Ground-state bootstrap of a soft mode with two components

On the whole of ℝ², with ħ = 1, H = ½(p_x² + p_y²) + V and
  V = (x² + y²) − (x² + y²)² − 0.5x²y² + 0.5(x² + y²)³.
Bound the ground energy E₀ on both sides.

Bounds, including derived ones, are rounded outwards (lower ones down, upper ones up). Widths and growth factors come from the printed numbers, and keep two significant digits.

Expanded, V = 0.5x⁶ + 1.5x⁴y² + 1.5x²y⁴ + 0.5y⁶ − x⁴ − 2.5x²y² − y⁴ + x² + y². The ground state is invariant under y → −y, x → −x and (x, y) → (y, x). The partial derivatives of V are
  V_x = 3x⁵ + 6x³y² + 3xy⁴ − 4x³ − 5xy² + 2x
  V_y = 3x⁴y + 6x²y³ + 3y⁵ − 5x²y − 4y³ + 2y
Stationarity, ⟨[H, O]⟩ = 0, gives
  O = xp_x: ⟨p_x²⟩ = 3⟨x⁶⟩ + 6⟨x⁴y²⟩ + 3⟨x²y⁴⟩ − 4⟨x⁴⟩ − 5⟨x²y²⟩ + 2⟨x²⟩
So E₀ = ⟨ε⟩, with ε = 2x⁶ + 6x⁴y² + 6x²y⁴ + 2y⁶ − 3x⁴ − 7.5x²y² − 3y⁴ + 2x² + 2y².

Every state has ⟨O†O⟩ ≥ 0, and the ground state also has ⟨O†[H, O]⟩ ≥ 0, as O cannot lower its energy. For O = ∂_x + W, with a polynomial W, these are ⟨P⟩ ≥ 0 and ⟨N⟩ ≥ 0, where
  P = xV_x + W² − W_x, N = ½V_xx − 2WV_x + 0.5|∇W|², and likewise in the other variables.

From below:
  O = ∂_x + x + 0.3x³ + 0.1xy²: P₁ = 3.09x⁶ + 6.06x⁴y² + 3.01x²y⁴ − 3.4x⁴ − 4.8x²y² + 2.1x² − 0.1y² − 1
  O = ∂_y + y + 0.1x²y + 0.3y³: P₂ = 3.01x⁴y² + 6.06x²y⁴ + 3.09y⁶ − 4.8x²y² − 3.4y⁴ − 0.1x² + 2.1y² − 1
  ε − 0.5P₁ − 0.5P₂ = 0.455x⁶ + 1.465x⁴y² + 1.465x²y⁴ + 0.455y⁶ − 1.3x⁴ − 2.7x²y² − 1.3y⁴ + x² + y² + 1
This equals 1 + Σ vᵀGv, where the positive pivots of G's Gaussian elimination show that it is a sum of squares:
  v = (xy², x³, x), G = [0.665, 0.3825, −0.65; 0.3825, 0.455, −0.65; −0.65, −0.65, 1], pivots ≈ 0.67, 0.23, 0.040
  v = (y³, x²y, y), G = [0.455, 0.4, −0.65; 0.4, 0.7, −0.7; −0.65, −0.7, 1], pivots ≈ 0.46, 0.35, 0.024
Hence E₀ ≥ 1.

From above:
  O = ∂_x + 3.1x: N₃ = −18.6x⁶ − 37.2x⁴y² − 18.6x²y⁴ + 32.3x⁴ + 40x²y² + 1.5y⁴ − 18.4x² − 2.5y² + 5.805
  O = ∂_y + 3.1y: N₄ = −18.6x⁴y² − 37.2x²y⁴ − 18.6y⁶ + 1.5x⁴ + 40x²y² + 32.3y⁴ − 2.5x² − 18.4y² + 5.805
  −ε − 0.15N₃ − 0.15N₄ = 0.79x⁶ + 2.37x⁴y² + 2.37x²y⁴ + 0.79y⁶ − 2.07x⁴ − 4.5x²y² − 2.07y⁴ + 1.135x² + 1.135y² − 1.7415
This equals −2.27 + Σ vᵀGv:
  v = (y², x², 1), G = [0.25, 0.19, −0.3325; 0.19, 0.25, −0.3325; −0.3325, −0.3325, 0.5285], pivots ≈ 0.25, 0.11, 0.026
  v = (xy², x³, x), G = [0.874, 0.748, −1.22; 0.748, 0.79, −1.16; −1.22, −1.16, 1.8], pivots ≈ 0.87, 0.15, 0.0074
  v = (y³, x²y, y), G = [0.79, 0.748, −1.16; 0.748, 0.874, −1.22; −1.16, −1.22, 1.8], pivots ≈ 0.79, 0.17, 0.0074
Hence E₀ ≤ 2.27.

Give weight 1 to x and y and weight 3 to each momentum. Both conditions, for all O up to a total weight, and stationarity, for products of two such O, form a semidefinite program in the moments. Its least and greatest ⟨H⟩ bound E₀, and its duals are checked exactly. The width between the bounds is relative to the zero-point energy, E₀ − min V ≈ 1.24.

constraints | free moments | lower | upper | width | seconds
⟨V⟩ with position moments only | 5 | −0.0001 | none | — | 0.02
weight 3, without ⟨O†[H, O]⟩ ≥ 0 | 5 | 1.05 | none | — | 0.02
weight 3 (12 operators) | 7 | 1.05 | 1.96 | 0.73 | 0.04
weight 4 (21 operators) | 12 | 1.177 | 1.38 | 0.16 | 0.08
weight 5 (33 operators) | 18 | 1.2405 | 1.260 | 0.016 | 0.09
weight 6 (51 operators) | 24 | 1.24336 | 1.2448 | 0.0012 | 0.1
weight 7 (75 operators) | 33 | 1.2436409 | 1.2436451 | 3.4×10⁻⁶ | 0.4
weight 8 (105 operators) | 42 | 1.24364195 | 1.24364202 | 5.6×10⁻⁸ | 0.7

Trial states give E₀ ≤ 1.256 (Hartree product) and E₀ ≤ 1.24364200 (44 oscillator states a variable). The bootstrap's upper bound passes the first at weight 6.

With constraints left out at weight 6, each bound's distance from the opposite end of the best interval, [1.24364195, 1.24364200], grows by the factor in brackets:

restriction | lower | upper
no product of two momenta | 1.24306 (×2.1) | 1.2452 (×1.3)
no O above weight 3 mixes variables | 1.225 (×66) | 1.342 (×85)
⟨O†O⟩ only without momenta | 0.99 (×900) | 1.40 (×140)
⟨O†[H, O]⟩ ≥ 0 only to weight 5, stationarity kept | 1.2406 (×11) | 1.2488 (×4.5)
⟨O†O⟩ only to weight 5 | 1.24264 (×3.6) | 1.2489 (×4.5)

The same constraints bound other means. The further columns are uncertified.

mean of | certified at weight 6 | a loose optimum at weight 3, without ⟨O†[H, O]⟩ ≥ 0 | Hartree product state
x² | [0.32494, 0.32547] | 0.35 | 0.32
x²y² | [0.09575, 0.09615] | 0.13 | 0.10
x⁴ | [0.27894, 0.27975] | 0.37 | 0.27
p_x² | [0.80703, 0.80792] | 0.71 | 0.82

The covariance of x² and y² is in [−0.01019, −0.00943], so they are anticorrelated. O = x − 0.09x³ − 0.07xy² has zero mean, ⟨O[H, O]⟩ ≤ 0.4032 and ⟨O²⟩ ≥ 0.2655, so E₁ − E₀ ≤ 1.519 (diagonalization gives 1.517). The variance of x is at least 0.324, so the dipole sum rule makes its polarizability at least 4 × 0.324² ≥ 0.419.